Quantum Max Cut on a ring of 11 with one edge capped, with weights

On 12 qubits, hᵢⱼ = (1 − SWAPᵢⱼ)/2 projects on a singlet. Bound the top eigenvalue λ of Σ w hᵢⱼ over the 13 edges:
w = 3 on 1–11, 1–12, 2–3, 7–8
w = 2 on 3–4
w = 1 on 1–2, 2–12, 4–5, 5–6, 6–7, 8–9, 9–10, 10–11

Bounds are rounded outwards (lower ones down, upper ones up). Percentages come from the printed bounds, and the share of λ that the matching achieves is rounded down.

Any state's score bounds λ from below. A maximum cut, {1,2,4,6,8,10} | {3,5,7,9,11,12}, misses 1–2, and scores 21/2 as a product state. Singlets on the matching 1–12, 2–3, 4–5, 7–8, 9–10 leave 1/4 on the other edges, and score 11 + 11/4 = 13.75.

From above, a star of d edges has Σh ≤ (d+1)/2, so the positive parts of 2⟨h⟩ − 1 form a fractional matching. Its dual, yᵢ + yⱼ ≥ w with y = 3 on {1}, 2 on {3,7} and 1 on {2,5,8,10} (0 elsewhere), gives λ ≤ (22 + 11)/2 = 16.5.

Squares of Hermitian operators are nonnegative, and expand by h² = h and {hᵢⱼ, hᵢₖ} = (hᵢⱼ + hᵢₖ − hⱼₖ)/2.
  (4 − 3h₁,₁₁ − 2h₁,₁₂)² = 16 − 12h₁,₁₁ − 9h₁,₁₂ − 3h₁₁,₁₂, weight 56
  (9 − 7h₂,₃ − 4h₃,₄)² = 81 − 63h₂,₃ − 42h₃,₄ − 14h₂,₄, weight 12
  (3 − 2(h₄,₅ + h₅,₆))² = 9 − 6(h₄,₅ + h₅,₆) − 2h₄,₆, weight 42
  (4 − 2h₆,₇ − 3h₇,₈)² = 16 − 9h₆,₇ − 12h₇,₈ − 3h₆,₈, weight 28
  (5 − 4h₇,₈ − 2h₈,₉)² = 25 − 20h₇,₈ − 12h₈,₉ − 4h₇,₉, weight 21
  (4 − 3h₉,₁₀ − 2h₁₀,₁₁)² = 16 − 12h₉,₁₀ − 9h₁₀,₁₁ − 3h₉,₁₁, weight 21
  (4 − 3h₁,₁₁ − 2h₁₀,₁₁)² = 16 − 12h₁,₁₁ − 9h₁₀,₁₁ − 3h₁,₁₀, weight 7
  (3 − 2(h₁,₂ + h₁,₁₂ + h₂,₁₂))² = 9 − 6(h₁,₂ + h₁,₁₂ + h₂,₁₂), weight 42
The weighted sum is ≥ 0, with constant 56×16 + 12×81 + 42×9 + 28×16 + 21×25 + 21×16 + 7×16 + 42×9 = 4045. Dropping non-edges, each coefficient of −h should reach 252w:
  1–2: 42×6 = 252
  1–11: 56×12 + 7×12 = 756
  1–12: 56×9 + 42×6 = 756
  2–3: 12×63 = 756
  2–12: 42×6 = 252
  3–4: 12×42 = 504
  4–5: 42×6 = 252
  5–6: 42×6 = 252
  6–7: 28×9 = 252
  7–8: 28×12 + 21×20 = 756
  8–9: 21×12 = 252
  9–10: 21×12 = 252
  10–11: 21×9 + 7×9 = 252
So λ ≤ 4045/252 < 16.0516.

Diagonalization certifies 15.4255 ≤ λ ≤ 15.4256. Measured from the lower end, the stars are 7.0% off and these squares 4.1%. At level k of a hierarchy, a semidefinite program finds the best sum of squares of degree-k polynomials in Paulis or swaps:
  Pauli level 1 (66 moments): λ ≤ 20.5245, 33% off
  swap level 1 (1551 moments, 0.9 s): λ ≤ 15.5018, 0.49% off
  Pauli level 2 (1551 moments, 1 s): λ ≤ 15.4307, 0.034% off

Uncertified ⟨h⟩ at swap level 1 (in brackets, the top eigenstate): 0.18 (0.18) on 1–2, 0.75 (0.74) on 1–11, 0.73 (0.75) on 1–12, 0.87 (0.88) on 2–3, 0.51 (0.46) on 2–12, 0.59 (0.58) on 3–4, 0.68 (0.67) on 4–5, 0.78 (0.78) on 5–6, 0.48 (0.44) on 6–7, 0.92 (0.94) on 7–8, 0.47 (0.43) on 8–9, 0.83 (0.83) on 9–10, 0.58 (0.56) on 10–11.

By the printed squares alone, the matching achieves 13.75/16.0516 ≥ 85.6% of λ.